The spectral gap from a supersymmetric partner

(a) On the line let W = −(1/2)e^(−x) + 1/4 + (1/4)e^x and H₋ = −d²/dx² + W² − W′. Its gap Δ is the slowest relaxation rate of the diffusion dX = −2W(X)dt + √2·dB. Bound Δ.
(b) As in (a), with W = −(1/2)e^(−x) + 3/2 + (1/4)e^x.

Bounds are rounded outwards (lower ones down, upper ones up). Percentages come from the rounded numbers as printed.

(a) With Q = d/dx + W, H₋ = Q†Q annihilates the normalizable exp(−∫W). QQ† has the same spectrum without that zero, so Δ is the lowest level of H = QQ† = −d²/dx² + V, with V = W² + W′. Put y = e^(−x) > 0, so that y′ = −y and V = y²/4 + y/4 − 3/16 + 3/(8y) + 1/(16y²).

As H = H₋ + 2W′ and
  y(2W′ − 7/5) = y² − 7y/5 + 1/2 = (y − 7/10)² + 1/100 ≥ 0
the Bakry–Émery bound is Δ ≥ 7/5 = 1.4.

For real w(x), integrating ‖ψ′ + wψ‖² by parts gives H = A†A + U, with A = d/dx + w and U = V + w′ − w². As A†A ≥ 0, Δ ≥ inf U, and a number lies under U if the difference can be written with no negative term.

With w = by + a/y, U = (1/4 − b²)y² + (1/4 − b)y − 2ab − 3/16 + (a + 3/8)/y + (1/16 − a²)/y², and inf U is largest near a = 0.250 and b = −0.500. For w = 1/(4y) − y/2,
  w′ = y/2 + 1/(4y) and w² = y²/4 − 1/4 + 1/(16y²)
  U = 3y/4 + 1/16 + 5/(8y)
  y(U − 113/80) = 3y²/4 − 27y/20 + 5/8 = (3/4)(y − 9/10)² + 7/400 ≥ 0
so Δ ≥ 113/80 > 1.41.

No orthogonality is needed for an upper bound on the partner. Take ψ = φ = y² e^(−2y), so that ψ′/φ = 2y − 2. Averaging over the normalized φ², ⟨yⁿ⁺¹⟩/⟨yⁿ⟩ = (n + 4)/4, so ⟨1/y²⟩ = 8/3, ⟨1/y⟩ = 4/3, ⟨y⟩ = 1 and ⟨y²⟩ = 5/4. Then
  kinetic = ⟨4y² − 8y + 4⟩ = 5 − 8 + 4 = 1
  potential = ⟨y²/4 + y/4 − 3/16 + 3/(8y) + 1/(16y²)⟩ = 5/16 + 1/4 − 3/16 + 1/2 + 1/6 = 25/24
and Δ ≤ 1 + 25/24 = 49/24 < 2.05.

So 1.41 ≤ Δ ≤ 2.05, a gap of 35% of Δ itself. Numerically (uncertified) Δ ≈ 1.819. On the same scale the lower bounds 1.40 and 1.41 miss it by 23% and 22%, and the upper by 13%.

(b) Put y = e^(−x) > 0, so that y′ = −y and V = y²/4 − y + 2 + 1/y + 1/(16y²).

As H = H₋ + 2W′ and
  y(2W′ − 7/5) = y² − 7y/5 + 1/2 = (y − 7/10)² + 1/100 ≥ 0
the Bakry–Émery bound is Δ ≥ 7/5 = 1.4.

With w = ay, U = (1/4 − a²)y² − (a + 1)y + 2 + 1/y + 1/(16y²), and inf U is largest near a = −0.211. For w = −y/4,
  w′ = y/4 and w² = y²/16
  U = 3y²/16 − 3y/4 + 2 + 1/y + 1/(16y²)
  y²(U − 13/8) = 3y⁴/16 − 3y³/4 + 3y²/8 + y + 1/16 = y(y − 5/2)²(3y/16 + 3/16) + (9/64)(y − 2/3)² + y/64 ≥ 0
so Δ ≥ 13/8 = 1.625.

With w = by + a, U = (1/4 − b²)y² − (2ab + b + 1)y + 2 − a² + 1/y + 1/(16y²), and inf U is largest near a = 0.861 and b = −0.500. For w = 1 − y/2,
  w′ = y/2 and w² = y²/4 − y + 1
  U = y/2 + 1 + 1/y + 1/(16y²)
  y²(U − 39/16) = y³/2 − 23y²/16 + y + 1/16 = (1/2)y(y − 3/2)² + (1/16)(y − 1)² ≥ 0
so Δ ≥ 39/16 > 2.437.

With w = ky + b + a/y, U = (1/4 − k²)y² − (2bk + k + 1)y − 2ak − b² + 2 + (−2ab + a + 1)/y + (1/16 − a²)/y², and inf U is largest near a = 0.250, b = 0.765 and k = −0.500. For w = −y/2 + 3/4 + 1/(4y),
  w′ = y/2 + 1/(4y) and w² = y²/4 − 3y/4 + 5/16 + 3/(8y) + 1/(16y²)
  U = y/4 + 27/16 + 7/(8y)
  y(U − 13/5) = y²/4 − 73y/80 + 7/8 = (1/4)(y − 73/40)² + 271/6400 ≥ 0
so Δ ≥ 13/5 = 2.6.

Take ψ = φ = y^(3/2) e^(−3y/4), so that ψ′/φ = 3y/4 − 3/2. Averaging over the normalized φ², ⟨yⁿ⁺¹⟩/⟨yⁿ⟩ = 2(n + 3)/3, so ⟨1/y²⟩ = 9/8, ⟨1/y⟩ = 3/4, ⟨y⟩ = 2 and ⟨y²⟩ = 16/3. Then
  kinetic = ⟨9y²/16 − 9y/4 + 9/4⟩ = 3 − 9/2 + 9/4 = 3/4
  potential = ⟨y²/4 − y + 2 + 1/y + 1/(16y²)⟩ = 4/3 − 2 + 2 + 3/4 + 9/128 = 827/384
and Δ ≤ 3/4 + 827/384 = 1115/384 < 2.904.

So 2.600 ≤ Δ ≤ 2.904, a gap of 11% of Δ itself. Numerically (uncertified) Δ ≈ 2.8450. On the same scale the lower bounds 1.400, 1.625, 2.437 and 2.600 miss it by 51%, 43%, 14% and 8.6%, and the upper by 2.1%.